Ground-state bootstrap of a pair of quartic oscillators

On the whole of ℝ², with ħ = 1, H = ½(p_x² + p_y²) + V and
  V = (x² + y²) + (x⁴ + y⁴) + 0.5(x − y)² − x.
Bound the ground energy E₀ on both sides.

Bounds, including derived ones, are rounded outwards (lower ones down, upper ones up). Widths, growth factors and percentages come from the printed numbers, and keep two significant digits.

Expanded, V = x⁴ + y⁴ + 1.5x² − xy + 1.5y² − x. The partial derivatives of V are
  V_x = 4x³ + 3x − y − 1
  V_y = 4y³ − x + 3y
Stationarity, ⟨[H, O]⟩ = 0, gives
  O = xp_x: ⟨p_x²⟩ = 4⟨x⁴⟩ + 3⟨x²⟩ − ⟨xy⟩ − ⟨x⟩
  O = yp_y: ⟨p_y²⟩ = 4⟨y⁴⟩ − ⟨xy⟩ + 3⟨y²⟩
  O = p_x: 4⟨x³⟩ + 3⟨x⟩ − ⟨y⟩ − 1 = 0
  O = p_y: 4⟨y³⟩ − ⟨x⟩ + 3⟨y⟩ = 0
So E₀ = ⟨ε⟩, with ε = 3x⁴ + 3y⁴ + 3x² − 2xy + 3y² − 1.5x.

Every state has ⟨O†O⟩ ≥ 0, and the ground state also has ⟨O†[H, O]⟩ ≥ 0, as O cannot lower its energy. For O = ∂_x + W, with a polynomial W, these are ⟨P⟩ ≥ 0 and ⟨N⟩ ≥ 0, where
  P = xV_x + W² − W_x, N = ½V_xx − 2WV_x + 0.5|∇W|², and likewise in the other variables.

From below:
  O = ∂_x − 0.4 + 2x − 0.2y + 0.3x²: P₁ = 4.09x⁴ + 1.2x³ − 0.12x²y + 6.76x² − 1.8xy + 0.04y² − 3.2x + 0.16y − 1.84
  O = ∂_y − 0.3x + 2y + 0.1y²: P₂ = 4.01y⁴ − 0.06xy² + 0.4y³ + 0.09x² − 2.2xy + 7y² − 0.2y − 2
  ε − 0.5P₁ − 0.5P₂ = 0.955x⁴ + 0.995y⁴ − 0.6x³ + 0.06x²y + 0.03xy² − 0.2y³ − 0.425x² − 0.52y² + 0.1x + 0.02y + 1.92
This equals 1.73 + vᵀGv, where the positive pivots of G's Gaussian elimination show that it is a sum of squares:
  v = (y², x², y, x, 1), G = [0.995, 0, −0.1, 0.015, −0.27; 0, 0.955, 0.03, −0.3, −0.28; −0.1, 0.03, 0.02, 0, 0.01; 0.015, −0.3, 0, 0.135, 0.05; −0.27, −0.28, 0.01, 0.05, 0.19], pivots ≈ 1.0, 0.96, 0.0090, 0.027, 0.0062
Hence E₀ ≥ 1.73.

From above:
  O = ∂_x + 2.7x + 0.1y: N₃ = −21.6x⁴ − 0.8x³y − 10.2x² + 4.8xy + 0.2y² + 5.4x + 0.2y + 5.15
  O = ∂_y + 0.1x + 2.6y: N₄ = −0.8xy³ − 20.8y⁴ + 0.2x² + 4.6xy − 9.6y² + 4.885
  −ε − 0.21N₃ − 0.23N₄ − 0.09V_x − 0.02V_y = 1.536x⁴ + 0.168x³y + 0.184xy³ + 1.784y⁴ − 0.36x³ − 0.08y³ − 0.904x² − 0.066xy − 0.834y² + 0.116x − 0.012y − 2.11505
This equals −2.39 + vᵀGv:
  v = (y², xy, x², y, x, 1), G = [1.784, 0.092, −0.05, −0.04, −0.002, −0.43; 0.092, 0.1, 0.084, 0.002, −0.027, −0.04; −0.05, 0.084, 1.536, 0.027, −0.18, −0.47; −0.04, 0.002, 0.027, 0.026, 0.007, −0.006; −0.002, −0.027, −0.18, 0.007, 0.036, 0.058; −0.43, −0.04, −0.47, −0.006, 0.058, 0.27495], pivots ≈ 1.8, 0.095, 1.5, 0.025, 0.0073, 0.012
Hence E₀ ≤ 2.39.

Give weight 1 to x and y and weight 2 to each momentum. Both conditions, for all O up to a total weight, and stationarity, for products of two such O, form a semidefinite program in the moments. Its least and greatest ⟨H⟩ bound E₀, and its duals are checked exactly. The width between the bounds is relative to the zero-point energy, E₀ − min V ≈ 2.14.

constraints | free moments | lower | upper | width | seconds
⟨V⟩ with position moments only | 14 | −0.1729 | none | — | 0.01
weight 2, without ⟨O†[H, O]⟩ ≥ 0 | 11 | 1.77 | none | — | 0.02
weight 2 (8 operators) | 17 | 1.77 | 2.31 | 0.25 | 0.03
weight 3 (16 operators) | 35 | 1.9706 | 1.984 | 0.0063 | 0.06
weight 4 (30 operators) | 52 | 1.9717921 | 1.971895 | 4.8×10⁻⁵ | 0.4
weight 5 (50 operators) | 85 | 1.97179508 | 1.97179513 | 2.3×10⁻⁸ | 2

Trial states give E₀ ≤ 1.9815 (Hartree product) and E₀ ≤ 1.97179509 (44 oscillator states a variable). The bootstrap's upper bound passes the first at weight 4.

With constraints left out at weight 4, each bound's distance from the opposite end of the best interval, [1.97179508, 1.97179509], grows by the factor in brackets:

restriction | lower | upper
no O above weight 2 mixes variables | 1.971770 (×8.4) | 1.97196 (×1.7)
⟨O†[H, O]⟩ ≥ 0 only to weight 3, stationarity kept | 1.97104 (×250) | 1.984 (×120)
⟨O†O⟩ only to weight 3 | 1.97110 (×230) | 1.9741 (×23)
no O of weight 4 acts on x | 1.97105 (×250) | 1.9774 (×56)
no O of weight 4 acts on y | 1.97137 (×140) | 1.9783 (×65)

The same constraints bound other means. The further columns are uncertified.

mean of | certified at weight 4 | a loose optimum at weight 2, without ⟨O†[H, O]⟩ ≥ 0 | Hartree product state
x | [0.18791, 0.18798] | 0.17 | 0.19
y | [0.03467, 0.03472] | 0.028 | 0.035
x² | [0.24719, 0.24727] | 0.27 | 0.25
y² | [0.21828, 0.21837] | 0.26 | 0.22
xy | [0.02595, 0.02600] | 0.035 | 0.0066
x⁴ | [0.16816, 0.16827] | 0.10 | 0.17
p_x² | [1.20052, 1.20070] | 1.03 | 1.20

The variance of y is at least 0.217, so the dipole sum rule makes its polarizability at least 4 × 0.217² ≥ 0.188. A Gaussian with variances 0.21 and 0.21, centred at (0.18, 0.03), gives E₀ ≤ 1.9927, above the best upper bound by 0.98% of the zero-point energy. The harmonic approximation min V + ½Σω, with min V ≈ −0.173 and ω ≈ 1.60, 2.20, gives 1.727, which is provably too low.